Free energy of the two-species Widom–Rowlinson gas on the honeycomb lattice

The infinite honeycomb lattice has sites A and B in each cell (x,y). The bonds are A–B, A–B(−1,0), A–B(0,−1) and their translates, where a bare letter means cell 0. Each site is empty (0, with n = 0) or holds a particle a or b (n = 1). cᵢⱼ is 1 for two particles of different species and otherwise 0. The Boltzmann weight has a factor (1 − cᵢⱼ) for each bond and 4^nᵢ for each site. Z sums these weights on a box of N sites with free boundaries. Bound p = lim (ln Z)/N, which is −βf per site.

Bounds are rounded outwards (lower ones down, upper ones up). Gaps and percentages come from the printed numbers.

Give the states 0, a, b independent probabilities (1/5, 4/5, 0) on every site, which breaks no exclusion. By Gibbs–Bogoliubov, p is at least any state's entropy plus its mean log weight, here 0.5004 + (4/5) ln 4, so p ≥ 1.6094.

Order the sites by y, then x, then letter, and write the weight as a product of one factor W per site, which depends on that site and on a few earlier ones, its shield. Summing over the last site turns its W into a number R(shield), and so on backwards, so each site multiplies Z by between min R and max R. Moving a positive factor from some sites in one W to their translates in another leaves p unchanged, and can make R more even. Each site is numbered 0, and its shield 1, 2, … is the first k of its list, but always includes those before the semicolon, with which it interacts.
A: B(−1,0), B(0,−1); B(1,−1), B(2,−1), B(3,−1), B(−2,0), B(4,−1)
B: A; B(1,−1), B(−1,0), B(2,−1), B(3,−1), B(−2,0), B(4,−1)
Shield states are listed up to permuting the species. States that break an exclusion within the shield cannot occur, and are left out.

With nothing moved, only the sites that interact with site 0 matter.
A: W = (1 − c₀₁)(1 − c₀₂) · 4^n₀, so R(00) = 1 + 2×4 = 9, R(0a) = R(a0) = R(aa) = 1 + 4 = 5, R(ab) = 1.
B: W = (1 − c₀₁) · 4^n₀, so R(0) = 1 + 2×4 = 9, R(a) = 1 + 4 = 5.
Hence 1 × 5 ≤ e^(2p) ≤ 9 × 9, and 0.804 ≤ p ≤ 2.198.

At k = 1, move factors from 2 of A to 0 of B and 1 of B to 0 of A.
A: W = (1 − c₀₁)(1 − c₀₂) · 4^n₀ · (5/3)^(−n₀ + n₂), so R(00) = 1 + 2×12/5 = 29/5, R(0a) = R(aa) = 5/3 + 4 = 17/3, R(a0) = 1 + 12/5 = 17/5, R(ab) = 5/3.
B: W = (1 − c₀₁) · 4^n₀ · (3/5)^(n₀ − n₁), so R(0) = 1 + 2×12/5 = 29/5, R(a) = 5/3 + 4 = 17/3.
Hence 5/3 × 17/3 ≤ e^(2p) ≤ 29/5 × 29/5, and 1.122 ≤ p ≤ 1.758.

At k = 2, move factors from 1 of A to 0 of B; 2 of A to 0 of B; 1 of B to 0 of A and 1,2 of A to 0,2 of B.
A: W = (1 − c₀₁)(1 − c₀₂) · 4^n₀ · (5/3)^(n₁ − n₁n₂ + n₂) · (1/2)^n₀ · 3^c₁₂, and R = 1 + 2×2 = 5 always.
B: W = (1 − c₀₁) · 4^n₀ · (3/5)^(2n₀ − n₀n₂) · 2^n₁ · (1/3)^c₀₂, so R(00) = 1 + 2×36/25 = 97/25, R(0a) = 1 + 12/5 + 4/5 = 21/5, R(a0) = 2 + 72/25 = 122/25, R(aa) = 2 + 24/5 = 34/5, R(ab) = 2 + 8/5 = 18/5.
Hence 5 × 18/5 ≤ e^(2p) ≤ 5 × 34/5, and 1.445 ≤ p ≤ 1.764.

Next, arbitrary moved factors are optimized for each side separately, the lower one by a local search. The upper bound is then the Markov entropy decomposition, which replaces the entropy per site by that of a site given its shield. Gaps are relative to Δ ≈ 1.62, the midpoint of the best bounds.
k | shield states | p ≥ | p ≤ | gap/Δ | time
1 | 7 | 1.612 | 1.741 | 8.0% | 0.2 s
2 | 10 | 1.617 | 1.685 | 4.2% | 0.2 s
3 | 25 | 1.618 | 1.654 | 2.2% | 0.3 s
4 | 73 | 1.619 | 1.636 | 1.0% | 0.3 s
5 | 217 | 1.619 | 1.633 | 0.86% | 0.5 s
6 | 649 | 1.6197 | 1.6278 | 0.50% | 3 s
7 | 1,945 | 1.6197 | 1.6261 | 0.40% | 29 s

Adding B(2,−1) for A and B(2,−1) for B at k = 4 divides the gap by 2.1, while adding B(3,−1) for A and B(3,−1) for B at k = 5 removes 18% of it. The table's best lower bound uses factors that break the symmetry as the product state does. The symmetric ones found give only 1.594. The Bethe approximation, 1.6194, lies 0.019% of Δ below the best lower bound. At k = 5, the upper bound is 2.198 with nothing moved, 1.741 with one-site factors, 1.646 with pairs and 1.633 with triples, as with all factors.

The local distribution that attains the k = 7 upper bound has, uncertified, ⟨nᵢ⟩ = 0.755, against 0.800 in the product state. With the weight 4^(nᵢ) changed to w^(nᵢ), the bounds on p are these.
w | product state ≥ | k = 5 ≥ | k = 5 ≤
5/3 | 0.980 | 1.0599 | 1.0679
5/2 | 1.252 | 1.289 | 1.307
3 | 1.386 | 1.409 | 1.427
4 | 1.609 | 1.619 | 1.633
5 | 1.791 | 1.794 | 1.806
6 | 1.945 | 1.9471 | 1.9546
10 | 2.397 | 2.3982 | 2.4000